Temple's inequality for a cosh-type well in three-dimensional hyperbolic space

(a) A particle in three-dimensional hyperbolic space of curvature −1 has H = −∇² + V with V = 4 cosh²r − 4 sech⁴r (ħ²/2m = 1), where r is the distance from a fixed point. E₀ is its lowest energy. Enclose E₀ from the mean and variance of H in simple states, with a proved bound on the next level.
(b) As in (a), with V = 4 cosh²r − 8 sech⁴r.

Bounds are rounded outwards (lower ones down, upper ones up). Gaps and percentages come from the rounded numbers as printed.

(a) The ground state has no node, so work among radial states. Here ∇²ψ = ψ″ + 2ψ′ coth r, with weight sinh²r. Put y = sech²r ∈ (0, 1], so that y′ = −2y tanh r, tanh²r = 1 − y and V = 4/y − 4y².

Let E₁ be the next level in this sector. The Pöschl–Teller potential V₀ = −30y has levels eₙ = 1 − (4 − 2n)² for n < 2, and a continuum from 1. Since
  y(V − V₀ − 341/16) = 4 − 341y/16 + 30y² − 4y³ = (y − 3/8)²(23 − 4y) + 4(y − 7/16)² ≥ 0
min–max gives E₁ ≥ −3 + 341/16 = 293/16.

If E₁ ≥ ρ, then (H − E₀)(H − ρ) ≥ 0, so a state of mean energy η < ρ and variance σ² gives Temple's bounds η − σ²/(ρ − η) ≤ E₀ ≤ η. Take ρ = 293/16.

For ψ = φ = (sech r)^(9/2), (H + 45/4)ψ = (4/y + 99y/4 − 4y²)φ. Averaging over the normalized φ², ⟨yⁿ⁺¹⟩/⟨yⁿ⟩ = (2n + 7)/(2(n + 5)), so ⟨1/y²⟩ = 16/5, ⟨1/y⟩ = 8/5, ⟨y⟩ = 7/10, ⟨y²⟩ = 21/40, ⟨y³⟩ = 33/80 and ⟨y⁴⟩ = 429/1280. Then
  (ψ, (H + 45/4)ψ) = ⟨4/y + 99y/4 − 4y²⟩ = 32/5 + 693/40 − 21/10 = 173/8
  ‖(H + 45/4)ψ‖² = ⟨16/y² + 198 − 32y + 9801y²/16 − 198y³ + 16y⁴⟩ = 256/5 + 198 − 112/5 + 205821/640 − 3267/40 + 429/80 = 302133/640
so η = −45/4 + 173/8 = 83/8 and σ² = 302133/640 − (173/8)² = 2843/640. Thus E₀ ≥ 83/8 − (2843/640)/(293/16 − 83/8) = 24931/2540 > 9.81.

So 9.81 ≤ E₀ ≤ 10.38, a gap of 5.6% of the zero-point energy. Numerically (uncertified) E₀ ≈ 10.203. On the same scale the lower bound misses it by 3.9%, and the upper by 1.7%. By Eckart's inequality this state has a squared overlap of at least (ρ − η)/(ρ − E₀) ≥ (127/16)/(293/16 − 9.81) ≥ 0.933 with the true one.

(b) Put y = sech²r ∈ (0, 1], so that y′ = −2y tanh r, tanh²r = 1 − y and V = 4/y − 8y².

The Pöschl–Teller potential V₀ = −30y has levels eₙ = 1 − (4 − 2n)² for n < 2, and a continuum from 1. Since
  y(V − V₀ − 62/3) = 4 − 62y/3 + 30y² − 8y³ = (y − 5/12)²(551/24 − 8y) + (3/8)(y − 7/36)² ≥ 0
min–max gives E₁ ≥ −3 + 62/3 = 53/3.

Take ρ = 53/3.

For ψ = φ = (sech r)^(9/2), (H + 45/4)ψ = (4/y + 99y/4 − 8y²)φ. Averaging over the normalized φ², ⟨yⁿ⁺¹⟩/⟨yⁿ⟩ = (2n + 7)/(2(n + 5)), so ⟨1/y²⟩ = 16/5, ⟨1/y⟩ = 8/5, ⟨y⟩ = 7/10, ⟨y²⟩ = 21/40, ⟨y³⟩ = 33/80 and ⟨y⁴⟩ = 429/1280. Then
  (ψ, (H + 45/4)ψ) = ⟨4/y + 99y/4 − 8y²⟩ = 32/5 + 693/40 − 21/5 = 781/40
  ‖(H + 45/4)ψ‖² = ⟨16/y² + 198 − 64y + 9801y²/16 − 396y³ + 64y⁴⟩ = 256/5 + 198 − 224/5 + 205821/640 − 3267/20 + 429/20 = 245821/640
so η = −45/4 + 781/40 = 331/40 and σ² = 245821/640 − (781/40)² = 9183/3200. Thus E₀ ≥ 331/40 − (9183/3200)/(53/3 − 331/40) > 7.96.

So 7.96 ≤ E₀ ≤ 8.28, a gap of 2.6% of the zero-point energy (12.2). Numerically (uncertified) E₀ ≈ 8.201. On the same scale the lower bound misses it by 2.0%, and the upper by 0.65%. By Eckart's inequality this state has a squared overlap of at least (ρ − η)/(ρ − E₀) ≥ (1127/120)/(53/3 − 7.96) ≥ 0.967 with the true one.